Building Bazley's bound for ¹A₁, ³A₁ and ³B₂ in two electrons on charges 3/2, 3/2, 1 and 3/2 (60° rhombus, R = 1.5 bohr)

Two electrons move in the continuum around fixed point charges: X(1), X(2), X(3) and X(4) go round a rhombus of side R, whose angle at X(1) is 60°, where R = 1.5. In atomic units Ĥ = h₁ + h₂ + 1/r₁₂, with h = −∇²/2 − (3/2)/r_X(1) − (3/2)/r_X(2) − 1/r_X(3) − (3/2)/r_X(4). Energies omit the Coulomb energy among the centres, 2·(3/2)/1.5 + 3·(9/4)/1.5 + (3/2)/2.598 ≈ 7.077. The point group is C2v, with X(1) at (0, 0, 1.18), X(2) at (0, 0.75, −0.12), X(3) at (0, 0, −1.42) and X(4) at (0, −0.75, −0.12). In each of the sectors ¹A₁ (totally symmetric), ³A₁ and ³B₂ (transforming like y), the levels are E₀ ≤ E₁ ≤ …, with each multiplet counted once. Which configurations carry the lower bound on E₀?

Bounds are rounded outwards (lower ones down, upper ones up). Gaps and percentages come from the printed numbers.

The states of h below −0.79 are counted by the eigenvalues above 1 of its Birman–Schwinger kernel. Expanding that in 1540 Sturmians, with a bound on the rest, shows that eigenvalue number 29 is at most 0.961, so there are only 28: 12×a₁ + 7×b₂ + 6×b₁ + 3×a₂. Gaussian orbitals |i⟩ approximate those, and 2×b₁ + 4×a₁ + 2×b₂ + a₂ more, marked °, allow for correlation. Bounds on their residuals prove h ≥ Σ eᵢ|i⟩⟨i| − 0.79(1 − P), where P projects on all 37. These are the main ones used below, with their radius about the centre of charge, their mean inverse distance from each kind of centre (which shows where they sit) and their e:

orbital | √⟨r²⟩ | ⟨1/r_X(1)⟩ | ⟨1/r_X(2)⟩ | ⟨1/r_X(3)⟩ | e
1a₁ | 1.04 | 0.92 | 1.15 | 0.68 | −4.213
2a₁ | 1.46 | 1.30 | 0.74 | 0.75 | −3.094
1b₂ | 1.29 | 0.64 | 1.22 | 0.61 | −3.052
3a₁ | 1.8 | 0.69 | 0.71 | 1.07 | −2.208
4a₁ | 2.3 | 0.53 | 0.56 | 0.46 | −1.775
2b₂ | 2.2 | 0.59 | 0.56 | 0.49 | −1.650
3b₂ | 2.9 | 0.37 | 0.53 | 0.41 | −1.436
6a₁ | 3.0 | 0.50 | 0.41 | 0.40 | −1.395
7a₁ | 3.8 | 0.35 | 0.36 | 0.41 | −1.098
9a₁ | 4.2 | 0.32 | 0.33 | 0.30 | −0.980
7b₂ | 5.1 | 0.24 | 0.30 | 0.25 | −0.835
13a₁° | 2.9 | 0.65 | 0.73 | 0.67 | −0.495
15a₁° | 2.9 | 0.80 | 0.70 | 0.70 | −0.379
9b₂° | 2.8 | 0.53 | 1.07 | 0.57 | −0.217

Without repulsion a configuration has its bare energy, the sum of its e. A state with an electron outside P is only known to lie above −4.213 − 0.79 = −5.003, a ceiling on every bound from these orbitals. Bazley's projection restores part of the repulsion: by Cauchy–Schwarz, 1/r₁₂ is at least the operator that is (Q r₁₂ Q)⁻¹ on a set Q of configurations and 0 elsewhere, so that replacement lowers every level. A bound is set either by an eigenvalue of the matrix inside Q or by something left outside. Q starts from the lowest configuration. Each later step adds the lowest one outside if that holds the bound down, and otherwise the one that gains most at that step. The first few give a certificate: with their bare energies D on a diagonal and a rounded matrix M ≥ Q r₁₂ Q, completing squares in D + M⁻¹ − x leaves as many negative ones as there are eigenvalues below x. That is done with the exact M⁻¹ and shown rounded, without terms under 0.0005, and rounding M and x can leave it a little below the table's row for the same configurations. The conclusions use each table's last row, and not these short certificates.

¹A₁ has 16·17/2 (a₁⊗a₁) + 9·10/2 (b₂⊗b₂) + 8·9/2 (b₁⊗b₁) + 4·5/2 (a₂⊗a₂) = 227 configurations. From above, 256 correlated Gaussians give −7.5446, which leaves 0.8814 to recover from bare (1a₁)².

added to Q | its bare energy | bound set by | E₀ ≥ | recovered
(1a₁)² | −4.213 − 4.213 = −8.426 | Q's matrix | −7.683 | 84.3%
(1b₂)² | −3.052 − 3.052 = −6.104 | Q's matrix | −7.666 | 86.2%
(2a₁)² | −3.094 − 3.094 = −6.188 | Q's matrix | −7.650 | 88.0%
1a₁ 4a₁ | −4.213 − 1.775 = −5.988 | Q's matrix | −7.639 | 89.3%
1a₁ 3a₁ | −4.213 − 2.208 = −6.421 | Q's matrix | −7.629 | 90.4%
1a₁ 13a₁° | −4.213 − 0.495 = −4.708 | Q's matrix | −7.625 | 90.9%
1a₁ 7a₁ | −4.213 − 1.098 = −5.311 | Q's matrix | −7.620 | 91.4%
all 227 |  | Q's matrix | −7.580 | 96.0%

For the first three, with x = −7.652:

rows of M | rows of M⁻¹, to four decimals | diagonal of D + M⁻¹ − x
1.347  −0.266  −0.251 | 0.7890  0.1297  0.1126 | 0.0150
−0.266  1.644  −0.030 | 0.1297  0.6298  0.0287 | 2.1778
−0.251  −0.030  1.794 | 0.1126  0.0287  0.5736 | 2.0376

The quadratic form is about 2.178(v₂ + 0.060v₁ + 0.013v₃)² + 2.037(v₃ + 0.054v₁)² + 0.0012v₁². Outside Q nothing is below 1a₁ 2a₁ at −7.307, so E₀ ≥ −7.652, against the table's −7.650.

³A₁ has 16·15/2 (a₁⊗a₁) + 9·8/2 (b₂⊗b₂) + 8·7/2 (b₁⊗b₁) + 4·3/2 (a₂⊗a₂) = 190 configurations. From above, 256 correlated Gaussians give −6.7201, which leaves 0.5869 to recover from bare 1a₁ 2a₁.

added to Q | its bare energy | bound set by | E₀ ≥ | recovered
1a₁ 2a₁ | −4.213 − 3.094 = −7.307 | Q's matrix | −6.779 | 90.0%
2a₁ 3a₁ | −3.094 − 2.208 = −5.302 | Q's matrix | −6.764 | 92.5%
1a₁ 6a₁ | −4.213 − 1.395 = −5.608 | Q's matrix | −6.759 | 93.4%
1b₂ 2b₂ | −3.052 − 1.650 = −4.702 | Q's matrix | −6.756 | 93.9%
2a₁ 7a₁ | −3.094 − 1.098 = −4.192 | Q's matrix | −6.755 | 94.1%
2a₁ 13a₁° | −3.094 − 0.495 = −3.589 | Q's matrix | −6.752 | 94.6%
2a₁ 4a₁ | −3.094 − 1.775 = −4.869 | Q's matrix | −6.750 | 94.9%
all 190 |  | Q's matrix | −6.735 | 97.5%

For the first three, with x = −6.759:

rows of M | rows of M⁻¹, to four decimals | diagonal of D + M⁻¹ − x
1.892  −0.416  −0.271 | 0.5539  0.0858  0.0454 | 0.0059
−0.416  2.605  0.153 | 0.0858  0.3983  −0.0125 | 1.8553
−0.271  0.153  3.015 | 0.0454  −0.0125  0.3364 | 1.4874

The quadratic form is about 1.855(v₂ + 0.046v₁ − 0.007v₃)² + 1.487(v₃ + 0.031v₁)² + 0.0005v₁². Outside Q nothing is below 1a₁ 3a₁ at −6.421, so E₀ ≥ −6.759.

³B₂ has 16·9 (a₁⊗b₂) + 8·4 (b₁⊗a₂) = 176 configurations. From above, 256 correlated Gaussians give −6.6474, which leaves 0.6176 to recover from bare 1a₁ 1b₂.

added to Q | its bare energy | bound set by | E₀ ≥ | recovered
1a₁ 1b₂ | −4.213 − 3.052 = −7.265 | Q's matrix | −6.708 | 90.2%
1b₂ 4a₁ | −3.052 − 1.775 = −4.827 | Q's matrix | −6.695 | 92.3%
1a₁ 3b₂ | −4.213 − 1.436 = −5.649 | Q's matrix | −6.690 | 93.1%
1a₁ 9b₂° | −4.213 − 0.217 = −4.430 | Q's matrix | −6.688 | 93.4%
1a₁ 7b₂ | −4.213 − 0.835 = −5.048 | Q's matrix | −6.685 | 93.9%
1b₂ 15a₁° | −3.052 − 0.379 = −3.431 | Q's matrix | −6.682 | 94.4%
1b₂ 9a₁ | −3.052 − 0.980 = −4.032 | Q's matrix | −6.679 | 94.9%
all 176 |  | Q's matrix | −6.660 | 98.0%

For the first three, with x = −6.691:

rows of M | rows of M⁻¹, to four decimals | diagonal of D + M⁻¹ − x
1.794  −0.352  0.277 | 0.5791  0.0727  −0.0483 | 0.0051
−0.352  2.614  −0.287 | 0.0727  0.3959  0.0324 | 2.2599
0.277  −0.287  2.888 | −0.0483  0.0324  0.3541 | 1.3961

The quadratic form is about 2.260(v₂ + 0.032v₁ + 0.014v₃)² + 1.396(v₃ − 0.035v₁)² + 0.0011v₁². Outside Q nothing is below 2a₁ 1b₂ at −6.146, so E₀ ≥ −6.691, against the table's −6.690.

Taking out of the full Q every configuration with an orbital of one symmetry lowers the bounds by:

orbitals | ¹A₁ | ³A₁ | ³B₂
a₁ | 0.846 (to bare (1a₁)²) | 0.572 (to bare 1a₁ 2a₁) | 0.605 (to bare 1a₁ 1b₂)
b₂ | 0.027 | 0.005 | 0.605 (to bare 1a₁ 1b₂)
b₁ | 0.011 | 0.002 | 0.003
a₂ | 0.001 | under 0.001 | 0.003

The full bounds took 33 s. In the vector that attains each (uncertified), the slack comes from the projected repulsion and from replacing h by e. Those two parts reach from the unrounded bound up to that vector's own true energy, and so need not add up to the gap to the Gaussians' upper bound. That gap is also given relative to the ionization energy (the ion's ground energy, from a separate trial function, less this level's upper bound: −4.211 + 7.544 = 3.333 for ¹A₁, −4.211 + 6.720 = 2.509 for ³A₁, −4.211 + 6.647 = 2.436 for ³B₂).

sector | leading weights | true − projected repulsion | ⟨h₁ + h₂⟩ − bare | gap
¹A₁ | (1a₁)² 0.980, (1b₂)² 0.0051, 1a₁ 3a₁ 0.0048 | 0.8353 − 0.7977 = 0.0376 | 0.0046 | 0.0354 (1.1%)
³A₁ | 1a₁ 2a₁ 0.992, 2a₁ 3a₁ 0.0032, 1a₁ 6a₁ 0.0015 | 0.5685 − 0.5578 = 0.0107 | 0.0052 | 0.0149 (0.59%)
³B₂ | 1a₁ 1b₂ 0.993, 1a₁ 3b₂ 0.0024, 1b₂ 4a₁ 0.0018 | 0.6005 − 0.5903 = 0.0102 | 0.0037 | 0.0126 (0.52%)